Solvable potentials from below for a Coulomb potential with a 1/r³ core in two dimensions

(a) A particle in two dimensions has H = −∇² + V with V = 1/(4r³) − 8/r (ħ²/2m = 1). E₀ < E₁ < … are its levels among radial states. Bound the first levels from below, each by its own solvable potential, and enclose the spacing E₁ − E₀.
(b) As in (a), with V = 4/r³ − 8/r.
(c) As in (a), with V = 9/r³ − 8/r.

Bounds are rounded outwards (lower ones down, upper ones up). Percentages and bounds on E₁ − E₀ come from the rounded numbers as printed.

(a) Here ∇²ψ = ψ″ + ψ′/r, with weight r.

By the min–max principle, V ≥ V₀ + C everywhere puts each level at least C above the matching level of V₀. The best V₀ can differ for each n.

Level n = 0. The Kratzer potential V₀ = 121/(100r²) − 232/(25r) has levels eₙ = −13456/(25(5n + 8)²). Since
  r³(V − V₀ + 1/2) = r³/2 + 32r²/25 − 121r/100 + 1/4 = (r − 2/5)²(r/2 + 159/112) + (729/2800)(r − 8/27)² ≥ 0
min–max gives E₀ ≥ −841/100 − 1/2 = −891/100.

Level n = 1. The Kratzer potential V₀ = 1/r² − 9/r has levels eₙ = −81/(2n + 3)². Since
  r³(V − V₀) = r² − r + 1/4 = (r − 1/2)² ≥ 0
min–max gives E₁ ≥ −81/25.

Level n = 2. With the same comparison to V₀ = 1/r² − 9/r, min–max gives E₂ ≥ −81/49.

Upper bounds. The eigenvalues of H on any two-dimensional subspace, its Ritz values, lie above E₀ and E₁ in turn. Take φ = r^(3/2) e^(−2r) and the orthogonal χ = (r − 5/4)φ. Matrix elements are taken as (g, Hh) = ∫(g′h′ + Vgh). Averaging over the normalized φ², ⟨rⁿ⁺¹⟩/⟨rⁿ⟩ = (n + 5)/4, so ⟨1/r³⟩ = 8/3, ⟨1/r²⟩ = 4/3, ⟨1/r⟩ = 1, ⟨r⟩ = 5/4 and ⟨r²⟩ = 15/8. Then
  (φ, Hφ) = ⟨4 − 14/r + 9/(4r²) + 1/(4r³)⟩ = 4 − 14 + 3 + 2/3 = −19/3
  (φ, Hχ) = ⟨4r − 21 + 85/(4r) − 41/(16r²) − 5/(16r³)⟩ = 5 − 21 + 85/4 − 41/12 − 5/6 = 1
  (χ, Hχ) = ⟨4r² − 28r + 105/2 − 31/r + 185/(64r²) + 25/(64r³)⟩ = 15/2 − 35 + 105/2 − 31 + 185/48 + 25/24 = −53/48
  ‖χ‖² = ⟨r² − 5r/2 + 25/16⟩ = 15/8 − 25/8 + 25/16 = 5/16
The Ritz values solve (E + 19/3)(E + 53/15) = 16/5, so E₀ ≤ −74/15 − √((7/5)² + 16/5) = −74/15 − √129/5 < −7.20 and E₁ ≤ −74/15 + √((7/5)² + 16/5) = √129/5 − 74/15 < −2.66.

So −8.91 ≤ E₀ ≤ −7.20 and −3.24 ≤ E₁ ≤ −2.66, which gives 3.96 ≤ E₁ − E₀ ≤ 6.25. Numerically (not certified) the levels are −7.621, −2.705 and −1.362, so the lower bounds −8.91, −3.24 and −1.66 miss by 26%, 11% and 6.1% of the first spacing.

(b) Level n = 0. The Kratzer potential V₀ = 529/(100r²) − 238/(25r) has levels eₙ = −14161/(25(5n + 14)²). Since
  r³(V − V₀ + 4/25) = 4r³/25 + 38r²/25 − 529r/100 + 4 = (4/25)r(r − 3/2)² + 2(r − 113/80)² + 31/3200 ≥ 0
min–max gives E₀ ≥ −289/100 − 4/25 = −61/20.

Level n = 1. The Kratzer potential V₀ = 4/r² − 9/r has levels eₙ = −81/(2n + 5)². Since
  r³(V − V₀) = r² − 4r + 4 = (r − 2)² ≥ 0
min–max gives E₁ ≥ −81/49.

Level n = 2. With the same comparison to V₀ = 4/r² − 9/r, min–max gives E₂ ≥ −1.

Upper bounds. Take φ = r^(13/4) e^(−3r/2) and the orthogonal χ = (r − 17/6)φ. Averaging over the normalized φ², ⟨rⁿ⁺¹⟩/⟨rⁿ⟩ = (2n + 17)/6, so ⟨1/r³⟩ = 72/715, ⟨1/r²⟩ = 12/65, ⟨1/r⟩ = 2/5, ⟨r⟩ = 17/6 and ⟨r²⟩ = 323/36. Then
  (φ, Hφ) = ⟨9/4 − 71/(4r) + 169/(16r²) + 4/r³⟩ = 9/4 − 71/10 + 39/20 + 288/715 = −3571/1430
  (φ, Hχ) = ⟨9r/4 − 205/8 + 3077/(48r) − 2489/(96r²) − 34/(3r³)⟩ = 51/8 − 205/8 + 3077/120 − 2489/520 − 816/715 = 199/429
  (χ, Hχ) = ⟨9r²/4 − 67r/2 + 3485/24 − 15607/(72r) + 35785/(576r²) + 289/(9r³)⟩ = 323/16 − 1139/12 + 3485/24 − 15607/180 + 7157/624 + 2312/715 = −39209/25740
  ‖χ‖² = ⟨r² − 17r/3 + 289/36⟩ = 323/36 − 289/18 + 289/36 = 17/18
The Ritz values solve (E + 3571/1430)(E + 39209/24310) = 79202/347633, so E₀ ≤ −24979/12155 − √((10749/24310)² + 79202/347633) < −2.70 and E₁ ≤ −24979/12155 + √((10749/24310)² + 79202/347633) < −1.40.

So −3.05 ≤ E₀ ≤ −2.70 and −1.66 ≤ E₁ ≤ −1.40, which gives 1.04 ≤ E₁ − E₀ ≤ 1.65. Numerically (not certified) the levels are −2.793, −1.417 and −0.847, so the lower bounds −3.05, −1.66 and −1.00 miss by 19%, 18% and 11% of the first spacing.

(c) Level n = 0. The Kratzer potential V₀ = 9/r² − 154/(15r) has levels eₙ = −23716/(225(2n + 7)²). Since
  r³(V − V₀) = 34r²/15 − 9r + 9 = (9/4)(r − 2)² + r²/60 ≥ 0
min–max gives E₀ ≥ −484/225.

Level n = 1. The Kratzer potential V₀ = 441/(64r²) − 75/(8r) has levels eₙ = −5625/(4(8n + 25)²). Since
  r³(V − V₀) = 11r²/8 − 441r/64 + 9 = (11/8)(r − 441/176)² + 8271/22528 ≥ 0
min–max gives E₁ ≥ −625/484.

Level n = 2. The Kratzer potential V₀ = 169/(25r²) − 93/(10r) has levels eₙ = −8649/(4(10n + 31)²). Since
  r³(V − V₀) = 13r²/10 − 169r/25 + 9 = (13/10)(r − 13/5)² + 53/250 ≥ 0
min–max gives E₂ ≥ −961/1156.

Upper bounds. Take φ = r⁴ e^(−4r/3) and the orthogonal χ = (r − 15/4)φ. Averaging over the normalized φ², ⟨rⁿ⁺¹⟩/⟨rⁿ⟩ = 3(n + 10)/8, so ⟨1/r³⟩ = 64/1701, ⟨1/r²⟩ = 8/81, ⟨1/r⟩ = 8/27, ⟨r⟩ = 15/4 and ⟨r²⟩ = 495/32. Then
  (φ, Hφ) = ⟨16/9 − 56/(3r) + 16/r² + 9/r³⟩ = 16/9 − 448/81 + 128/81 + 64/189 = −1040/567
  (φ, Hχ) = ⟨16r/9 − 80/3 + 90/r − 51/r² − 135/(4r³)⟩ = 20/3 − 80/3 + 80/3 − 136/27 − 80/63 = 68/189
  (χ, Hχ) = ⟨16r²/9 − 104r/3 + 200 − 807/(2r) + 315/(2r²) + 2025/(16r³)⟩ = 55/2 − 130 + 200 − 1076/9 + 140/9 + 100/21 = −73/42
  ‖χ‖² = ⟨r² − 15r/2 + 225/16⟩ = 495/32 − 225/8 + 225/16 = 45/32
The Ritz values solve (E + 1040/567)(E + 1168/945) = 147968/1607445, so E₀ ≤ −4352/2835 − √((848/2835)² + 147968/1607445) < −1.96 and E₁ ≤ −4352/2835 + √((848/2835)² + 147968/1607445) < −1.10.

So −2.16 ≤ E₀ ≤ −1.96 and −1.30 ≤ E₁ ≤ −1.10, which gives 0.66 ≤ E₁ − E₀ ≤ 1.06. Numerically (not certified) the levels are −2.010, −1.118 and −0.705, so the lower bounds −2.16, −1.30 and −0.84 miss by 17%, 20% and 15% of the first spacing.